One electron on the bare nuclei of C₃H₅NS (SMILES N#CCCS)

The 10 nuclei of C₃H₅NS are fixed by this idealized Z-matrix, in bohr and degrees:
N1
C2 N1 2.2
C3 C2 2.75 N1 180
C4 C3 2.9 C2 112
S5 C4 3.45 C3 113 C2 70
H6 C3 2.05 C2 110 C4 125
H7 C3 2.05 C2 108 C4 −120
H8 C4 2.05 C3 111 C2 −50
H9 C4 2.05 C3 109 C2 −170
H10 S5 2.55 C4 97 C3 −70
One nonrelativistic electron in ℝ³ has H = −½Δ − Σ Zᵢ/rᵢ in atomic units. We enclose the deepest levels of this ion, C₃H₅NS⁴⁵⁺.

Bounds are rounded outwards (lower ones down, upper ones up). Percentages come from the printed numbers.

Near a nucleus Z, the other 9 attract by Φ + U₁ + U₂ + …, where the multipole Uₗ has the angular mean square (Mₗrˡ)²/(2l+1), so M₁ is the field. Its 1s level should be near e = −Z²/2 − Φ. Distances are shown rounded, but all sums use them unrounded.
S5: Φ = 7/7.64 + 6/6.24 + 6/5.30 + 6/3.45 + 1/5.63 + 1/7.08 + 1/4.49 + 1/4.52 + 1/2.55 ≈ 5.903, so e ≈ −133.903. The fields, 0.50 from C4, 0.21 from C3, 0.15 from C2, 0.15 from H10 and 5 more, combine to M₁ = 1.05; M₂ = 0.181 and M₃ = 0.054.

Cutting space into disjoint balls and their exterior, with Neumann conditions, lowers every level. For a nucleus alone in a ball of radius d, the slopes of hydrogen's regular s and p solutions at Zd give floors, in units of Z²: S (d = 1) has its first two levels above −0.501×256 and −0.126×256; N (d = 0.7) has no level under −0.508×49; C (d = 0.7) has no level under −0.522×36; H (d = 0.6) has no level under −2.557. In S5's ball the others attract by at most Σ Z/(distance − 1) ≈ 7/6.64 + 6/5.24 + 6/4.30 + 6/2.45 + 1/4.63 + 1/6.08 + 1/3.49 + 1/3.52 + 1/1.55, which rounds up to 7.7. The exterior's potential is harmonic, so it is lowest on some ball's surface. For each ball, here are that attraction, the floors under its first two levels, and the floor under the potential on its surface.
ball | others | first | second | surface
N1 | 9.6 | −34.5 | – | −19.6
C2 | 13.3 | −32.1 | – | −21.9
C3 | 13.1 | −31.9 | – | −21.7
C4 | 13.6 | −32.4 | – | −22.2
S5 | 7.7 | −136.0 | −40.0 | −23.7
H10 (the worst H) | 14.2 | −16.8 | – | −15.9
So at most one level lies under ρ = −40, set by S5's second level, and the ground energy is at least −136, against −1058 for the united atom. The balls tried give no ρ a full hartree above the 1s levels of C and N, so those aren't enclosed.

With that count, Temple's lower bound lies about σ²/(−40 − e) under the energy of a trial function with variance σ². A plain 1s has σ² ≈ M₁²/Z² + 9M₂²/2Z⁴ + 45M₃²/Z⁶. The factor 1 + Σ Uₗ(1/(lZ²) + r/((l+1)Z)), over l ≤ L, cancels those multipoles and gains about 9M₁²/4Z⁴ + 15M₂²/2Z⁶ + 525M₃²/8Z⁸.
S5: σ² ≈ 1.05²/256 + 0.181²/14564 + 0.054²/372827 ≈ 0.0043, and with every remainder bounded it is at most 0.0044, costing 0.0044/93.9 = 4.7×10⁻⁵. Polarizing gains 3.8×10⁻⁵ + 1.5×10⁻⁸ + 4.5×10⁻¹¹, and leaves σ² ≤ 2.5×10⁻⁶, 1.9×10⁻⁸, 1.1×10⁻⁸ for L = 1, 2, 3.

Temple's and Ritz's bounds take 90 ms of interval arithmetic. The table has the level's enclosure without polarization, its widths before rounding as L grows, and the best enclosure.
level | near | L=0 | widths at L=1, 2, 3 | best | width/Φ
1 | S5 | [−133.902744, −133.902697] | 3×10⁻⁸, 2×10⁻¹⁰, 1×10⁻¹⁰ | [−133.902735308, −133.902735307] | 2×10⁻⁸%

To more digits S5's e is in [−133.9026972, −133.9026971], so level 1 lies between 3.81×10⁻⁵ and 3.83×10⁻⁵ below it. The balls' −136 was 1.6% too low.